A particle in a convex quadrilateral

The vertices are A(0, 0), B(5, 0), C(7, 2) and D(6, 6). Bound the lowest eigenvalue λ of the continuum −∇² with hard walls.

Bounds are rounded outwards (lower ones down, upper ones up), and mean energies are rounded up. Gaps and errors come from the printed bounds.

Each side has a linear function d that vanishes on it, and a point's distance from it is d/|∇d|.

side | function | length | value at (5, 2) | length/distance
AB | d₁ = y | 5 | 2 | 5/2
BC | d₂ = y + 5 − x | 2√2 | 2 | 2
CD | d₃ = 30 − 4x − y | √17 | 8 | 17/8
DA | d₄ = x − y | 6√2 | 3 | 4

The area is S = 20, the perimeter P = 20.4368, and the last column adds up to Q = 10.625. As d₂ + d₄ = 5, the inradius is R ≤ 5/(√2 + √2) ≤ 1.768. With j = 2.4048255… the first zero of J₀, the classical inequalities for convex regions give:

name | inequality | bound
Hersch | λ ≥ (π/2R)² | 0.7893
Makai | λ ≥ (πP/4S)² | 0.6440
Faber–Krahn | λ ≥ πj²/S | 0.9084
Pólya–Szegő | λ ≤ j²Q/2S | 1.537
Pólya | λ ≤ (πP/2S)² | 2.577

Next, |∇ψ|² = (1/13)(2∂xψ + 3∂yψ)² + (1/13)(3∂xψ − 2∂yψ)². The longest chords in these directions are 2×(2, 3) (between D and (2, 0)) and 1×(3, −2) (between C and (4, 4)). On a chord t×v, the squared derivative along v costs at least π²/t², so λ ≥ π²(1/52 + 1/13) ≥ 0.9490.

Barta's bound is the infimum of −∇²φ/φ for a positive φ. With φ = d₁^0.8 d₂^0.2 d₃^0.9 d₄ that ratio is

0.16/d₁² + 0.32/d₂² + 1.53/d₃² − 0.32/(d₁d₂) + 1.44/(d₁d₃) + 1.6/(d₁d₄) − 1.08/(d₂d₃) + 0.8/(d₂d₄) + 5.4/(d₃d₄).

Exact Bernstein coefficients on 15 triangles show it to be at least 0.709. At (4.9, 2), where d = (2, 2.1, 8.4, 2.9), it is 0.7114. This bound is below Faber–Krahn's.

Crouzeix–Raviart elements prove λ₂ ≥ 2.22, so Temple's bound is mean − variance/(2.22 − mean). The trial states are d₁d₂d₃d₄ times a polynomial. The mean energy and variance below belong to the polynomial that is best for Temple, and Rayleigh's upper bound has its own.

degree | terms | mean | variance | Temple | Rayleigh | gap/Rayleigh | time
0 | 1 | 1.637 | 2.87 | no bound | 1.637 | – | 4 ms
1 | 3 | 1.292 | 0.507 | 0.745 | 1.272 | 41% | 5 ms
2 | 6 | 1.227 | 0.231 | 0.994 | 1.205 | 18% | 6 ms
4 | 15 | 1.218 | 0.133 | 1.085 | 1.193 | 9.1% | 10 ms
6 | 28 | 1.261 | 0.1374 | 1.117 | 1.191 | 6.2% | 20 ms
8 | 45 | 1.262 | 0.122 | 1.134 | 1.18971 | 4.7% | 30 ms

Lehmann–Goerisch with 506 quintic finite-element functions gives 1.189377 ≤ λ ≤ 1.189380. Measured from the latter, Temple's error at degree 8 is about 170 times Rayleigh's. At B, with 135.0°, ψ grows as r^1.33, but these polynomials as r².